Building the Kantorovich potential of five dipoles on 12 sites of a honeycomb lattice

A finite lattice model has five dipoles, at most one per site. Along two unit vectors at 60°, the sites are A (3,0), B (1,1), C (2,1), D (0,2), E (2,2), F (3,2), G (0,3), H (1,3), J (3,3), K (1,4), L (2,4), M (0,5):

      A
   B C
  D   E F
   G H   J
      K L
     M

The dipolar pair energy 200/r³ is rounded to w = 200, 38, 25, 11, 7, 5, 4, 2 at squared distances r² = 1, 3, 4, 7, 9, 12, 13, 19. The mean occupations are ρ = A 0.2, B 0.2, C 0.3, D 0.2, E 0.6, F 0.9, G 0.4, H 0.9, J 0.4, K 0.4, L 0.3, M 0.2. A plan is a mixture of configurations (lists of occupied sites) with these means, and V is the least mean repulsion of any plan. No quantum state with these occupations has less.

The pair energies are
   B   C   D   E   F   G   H   J   K   L   M
A 38 200  11  38  25   7  11   7   5   4   2
B    200 200  38  11  38  25   5   7   4   4
C         38 200  38  25  38  11  11   7   5
D             25   7 200  38   4  11   5   7
E                200  38 200  38  38  25  11
F                     11  38 200  25  38   7
G                        200   7  38  11  25
H                             25 200  38  38
J                                 38 200  11
K                                    200 200
L                                         38

Given any potential u on the sites, call a configuration's repulsion minus its sum of u its net energy. If c is the lowest of the 792 net energies, averaging gives V ≥ c + Σ u_i ρ_i. Start from u = 0. The lowest configurations are ABGJM, ADFLM, so V ≥ c = 38 + 7 + 7 + 2 + 38 + 5 + 4 + 7 + 25 + 11 = 144.

If every lowest configuration has at most k dipoles in a set S, but ρ(S) > k, raising u on S by δ gains δ(ρ(S) − k), until a fuller configuration ties. Each step scans many sets for an S with a large gain. It lists the configurations that are lowest, then one that ties with them soonest and its present net energy.
1. S = EFHJKL has ρ = 3.5 but gets at most 2 from ABGJM, ADFLM. ADEJK has 3 there, at 215, so δ = 71. Now u = (0, 0, 0, 0, 71, 71, 0, 71, 71, 71, 71, 0), c = 2, V ≥ 250.5.
2. S = EFHJKL has ρ = 3.5 but gets at most 3 from ADEJK, ADFHL, ADFLM. AFHJK has 4 there, at 574 − 71 − 71 − 71 − 71 = 290, so δ = 288. Now u = (0, 0, 0, 0, 359, 359, 0, 359, 359, 359, 359, 0), c = −862, V ≥ 394.5.
3. S = GH has ρ = 1.3 but gets at most 1 from ADEJK, ADFHL, AFHJK, BFHJK, DEFKL. AFGHL has 2 there, at 383 − 359 − 359 − 359 = −694, so δ = 168. Now u = (0, 0, 0, 0, 359, 359, 168, 527, 359, 359, 359, 0), c = −1030, V ≥ 444.9.
4. S = ABCDEFGHKM has ρ = 4.3 but gets 4 from ADFHL, AFGHL, AFHJK, BFHJK. ADFHK has 5 there, at 371 − 359 − 527 − 359 = −874, so δ = 156. Now u = (156, 156, 156, 156, 515, 515, 324, 683, 359, 515, 359, 156), c = −1654, V ≥ 491.7.
5. S = ABCDEFGHJM has ρ = 4.3 but gets 4 from ADFHK, ADFHL, AFGHL, AFHJK, BFHJK. AFGHJ has 5 there, at 531 − 156 − 515 − 324 − 683 − 359 = −1506, so δ = 148. Now u = (304, 304, 304, 304, 663, 663, 472, 831, 507, 515, 359, 304), c = −2246, V ≥ 536.1.
6. S = CEF has ρ = 1.8 but gets 1 from ADFHK, ADFHL, AFGHJ, AFGHL, AFHJK, BFHJK. DEFHL has 2 there, at 614 − 304 − 663 − 663 − 831 − 359 = −2206, so δ = 40. Now u = (304, 304, 344, 304, 703, 703, 472, 831, 507, 515, 359, 304), c = −2286, V ≥ 568.1.
7. S = CEGHK has ρ = 2.6 but gets at most 2 from ADFHK, ADFHL, AFGHJ, AFGHL, AFHJK, BFHJK, DEFHL. AEFHK has 3 there, at 780 − 304 − 703 − 703 − 831 − 515 = −2276, so δ = 10. Now u = (304, 304, 354, 304, 713, 703, 482, 841, 507, 525, 359, 304), c = −2306, V ≥ 574.1.
8. S = CEGHM has ρ = 2.4 but gets at most 2 from ADFHK, AEFHK, AFGHJ, AFGHL, AFHJK, BFHJK, CFHJK, DEFHL. EFHJM has 3 there, at 768 − 713 − 703 − 841 − 507 − 304 = −2300, so δ = 6. Now u = (304, 304, 360, 304, 719, 703, 488, 847, 507, 525, 359, 310), c = −2318, V ≥ 576.5.
9. S = ABCDEGHJKLM has ρ = 4.1 but gets 4 from AEFHK, AFGHJ, AFGHL, CFHJK, DEFHL, EFHJM. AEHJM has 5 there, at 381 − 304 − 719 − 847 − 507 − 310 = −2306, so δ = 12. Now u = (316, 316, 372, 316, 731, 703, 500, 859, 519, 537, 371, 322), c = −2366, V ≥ 577.7.
10. S = BDGKM has ρ = 1.4 but gets 1 from AEFHK, AEHJM, AFGHJ, AFGHL, CFHJK, DEFHL, EFHJM. BEFHK has 2 there, at 782 − 316 − 731 − 703 − 859 − 537 = −2364, so δ = 2. Now u = (316, 318, 372, 318, 731, 703, 502, 859, 519, 539, 371, 324), c = −2368, V ≥ 578.5.
11. S = BCDGM has ρ = 1.3 but gets at most 1 from AEFHK, AEHJM, AFGHJ, AFGHL, BEFHK, CFHJK, DEFHK, DEFHL, EFHJM. CFHJM has 2 there, at 411 − 372 − 703 − 859 − 519 − 324 = −2366, so δ = 2. Now u = (316, 320, 374, 320, 731, 703, 504, 859, 519, 539, 371, 326), c = −2370, V ≥ 579.1.
12. S = BCDEGJ has ρ = 2.1 but gets at most 2 from AEHJM, AFGHJ, AFGHL, BEFHK, CFHJK, CFHJM, DEFHK, DEFHL, EFHJM. CFGHJ has 3 there, at 593 − 374 − 703 − 504 − 859 − 519 = −2366, so δ = 4. Now u = (316, 324, 378, 324, 735, 703, 508, 859, 523, 539, 371, 326), c = −2378, V ≥ 579.5.
13. S = ABCDGKLM has ρ = 2.2 but gets at most 2 from AEHJM, AFGHJ, BEFHK, CFGHJ, CFHJK, CFHJM, DEFHK, DEFHL, EFHJM. AEFGK has 3 there, at 425 − 316 − 735 − 703 − 508 − 539 = −2376, so δ = 2. Now u = (318, 326, 380, 326, 735, 703, 510, 859, 523, 541, 373, 328), c = −2382, V ≥ 579.9.
14. S = BDGJKLM has ρ = 2.1 but gets 2 from AEFGK, AEHJM, AFGHJ, BEFHK, CFGHJ, CFHJK, CFHJM, DEFHK, DEFHL. EFGJK has 3 there, at 633 − 735 − 703 − 510 − 523 − 541 = −2379, so δ = 3. Now u = (318, 329, 380, 329, 735, 703, 513, 859, 526, 544, 376, 331), c = −2388, V ≥ 580.2.
15. S = GHKLM has ρ = 2.2 but gets 2 from AEFGK, AEHJM, AFGHJ, BEFHK, CFGHJ, CFHJK, CFHJM, DEFHK, DEFHL, EFGJK. CFGHL has 3 there, at 444 − 380 − 703 − 513 − 859 − 376 = −2387, so δ = 1. Now u = (318, 329, 380, 329, 735, 703, 514, 860, 526, 545, 377, 332), c = −2390, V ≥ 580.4.

The lowest configurations can now be mixed into ρ, and such a plan attains the bound:
probability | configuration | repulsion | sum of u
0.2 | BEFHK | 38 + 11 + 25 + 7 + 200 + 200 + 38 + 38 + 25 + 200 = 782 | 3172
0.2 | CFGHL | 38 + 25 + 38 + 7 + 11 + 38 + 38 + 200 + 11 + 38 = 444 | 2834
0.1 | AEHJM | 38 + 11 + 7 + 2 + 200 + 38 + 11 + 25 + 38 + 11 = 381 | 2771
0.1 | AFGHJ | 25 + 7 + 11 + 7 + 11 + 38 + 200 + 200 + 7 + 25 = 531 | 2921
0.1 | CFHJM | 38 + 38 + 11 + 5 + 38 + 200 + 7 + 25 + 38 + 11 = 411 | 2801
0.1 | DEFHK | 25 + 7 + 38 + 11 + 200 + 200 + 38 + 38 + 25 + 200 = 782 | 3172
0.1 | DEFHL | 25 + 7 + 38 + 5 + 200 + 200 + 25 + 38 + 38 + 38 = 614 | 3004
0.1 | EFGJK | 200 + 38 + 38 + 38 + 11 + 200 + 25 + 7 + 38 + 38 = 633 | 3023
Hence V = 0.2·782 + 0.2·444 + 0.1·381 + 0.1·531 + 0.1·411 + 0.1·782 + 0.1·614 + 0.1·633 = 580.4, which is 206.43 below the mean field, Σ_{i<j} w_ij ρ_i ρ_j = 786.83. Relative to that 206.43, the gap was 211% initially, 43% after step 4, 1.9% after step 8, 0.44% after step 12 and 0.097% after step 14.

A state with this density exceeds V by its mean net energy above c. The next configurations are AFGHL (1 above), BFHJK (1 above), DEFHM (2 above), EFHJM (2 above), BEFHL (3 above) and BEFHM (3 above), which ties with one other. So any state with this density, quantum or classical, whose repulsion is at most 580.5 has at least 90% of its probability on the twelve lowest ones.